A particle on a graph of six sites and seven bonds with one lead

A particle hops with amplitude −1 along the bonds 1–2, 2–3, 3–4, 3–5, 3–6, 4–6, 5–6, and along semi-infinite chains: one at site 6. The graph's sites have energies ε, and the chains' sites 0. Is the bottom of the spectrum, E₀, a bound state below the band edge −2?
  (a) ε = (3, 0, 0, 1, 0, 3)
  (b) ε = (0, 0, 0, 0, 0, 0)
  (c) ε = (1, 0, 1, 0, 0, 1)
  (d) ε = (0, 1, 2, 1, 2, 2)

Bounds are rounded outwards (lower ones down, upper ones up). Percentages come from the rounded numbers as printed.

(a) No hopping is positive, so for any positive ψ, H minus the ratios Hψ/ψ is a sum of squares. The least ratio is therefore a lower bound, even if ψ is not normalizable. Let ψ change by a factor x with each step out along a chain, where the ratio is then −x − 1/x. With x = 2/3 and ψ = (3, 15, 29, 14, 20, 14), Hψ on the graph is
  9 − 15 = −6, −3 − 29 = −32, −15 − 14 − 20 − 14 = −63, 14 − 29 − 14 = −29, −29 − 14 = −43, 42 − 29 − 14 − 20 − 28/3 = −91/3
The least ratio is −63/29 there and −13/6 outside, so E₀ ≥ −63/29 ≥ −2.1725.

For an upper bound, take x = 2/3 and ψ = (1, 4, 8, 4, 6, 4). A chain at site i has the amplitudes ψᵢx, ψᵢx², …, which add ψᵢ²x²/(1 − x²) to the squared norm and −2ψᵢ²x/(1 − x²) to the energy. Over the chains Σψᵢ² = 16, so ⟨H⟩ = [−2(4 + 32 + 32 + 48 + 32 + 16 + 24) + 3 + 16 + 48 − 16·(12/5)]/[149 + 16·(4/5)] = −1737/809 ≤ −2.1470. As that is below −2, the particle binds.

Hence −2.1725 ≤ E₀ ≤ −2.1470, a gap of 17% of the trial state's binding energy (2.147 − 2 = 0.147). Numerically (uncertified) E₀ ≈ −2.1524, so the lower bound has 79% of the slack.

(b) With x = 5/12 and ψ = (4, 10, 24, 17, 17, 24), Hψ is
  −10, −4 − 24 = −28, −10 − 17 − 17 − 24 = −68, −24 − 24 = −48, −24 − 24 = −48, −24 − 17 − 17 − 10 = −68
The least ratio is −17/6 there and −169/60 outside, so E₀ ≥ −17/6 ≥ −2.8334.

For an upper bound, take x = 2/5 and ψ = (1, 3, 7, 5, 5, 7). Over the chains Σψᵢ² = 49, so ⟨H⟩ = [−2(3 + 21 + 35 + 35 + 49 + 35 + 35) − 49·(20/21)]/[158 + 49·(4/21)] = −709/251 ≤ −2.8247. As that is below −2, the particle binds.

Hence −2.8334 ≤ E₀ ≤ −2.8247, a gap of 1.1% of the trial state's binding energy (2.8247 − 2 = 0.8247). Numerically E₀ ≈ −2.82544, so the lower bound has 91% of the slack.

(c) With x = 3/5 and ψ = (4, 13, 26, 23, 23, 27), Hψ is
  4 − 13 = −9, −4 − 26 = −30, 26 − 13 − 23 − 23 − 27 = −60, −26 − 27 = −53, −26 − 27 = −53, 27 − 26 − 23 − 23 − 81/5 = −306/5
The least ratio is −30/13 there and −34/15 outside, so E₀ ≥ −30/13 ≥ −2.3077.

For an upper bound, take x = 3/5 and ψ = (1, 4, 8, 7, 7, 8). Over the chains Σψᵢ² = 64, so ⟨H⟩ = [−2(4 + 32 + 56 + 56 + 64 + 56 + 56) + 1 + 64 + 64 − 64·(15/8)]/[243 + 64·(9/16)] = −71/31 ≤ −2.2903. As that is below −2, the particle binds.

Hence −2.3077 ≤ E₀ ≤ −2.2903, a gap of 6.0% of the trial state's binding energy (2.2903 − 2 = 0.2903). Numerically E₀ ≈ −2.2912, so the lower bound has 95% of the slack.

(d) With x = 1 and ψ = (2, 2, 3, 3, 2, 3), Hψ is
  −2, 2 − 2 − 3 = −3, 6 − 2 − 3 − 2 − 3 = −4, 3 − 3 − 3 = −3, 4 − 3 − 3 = −2, 6 − 3 − 3 − 2 − 3 = −5
The least ratio is −5/3 there and −2 outside, so E₀ ≥ −2. So nothing binds below the band. Long waves on a chain approach −2, so E₀ = −2.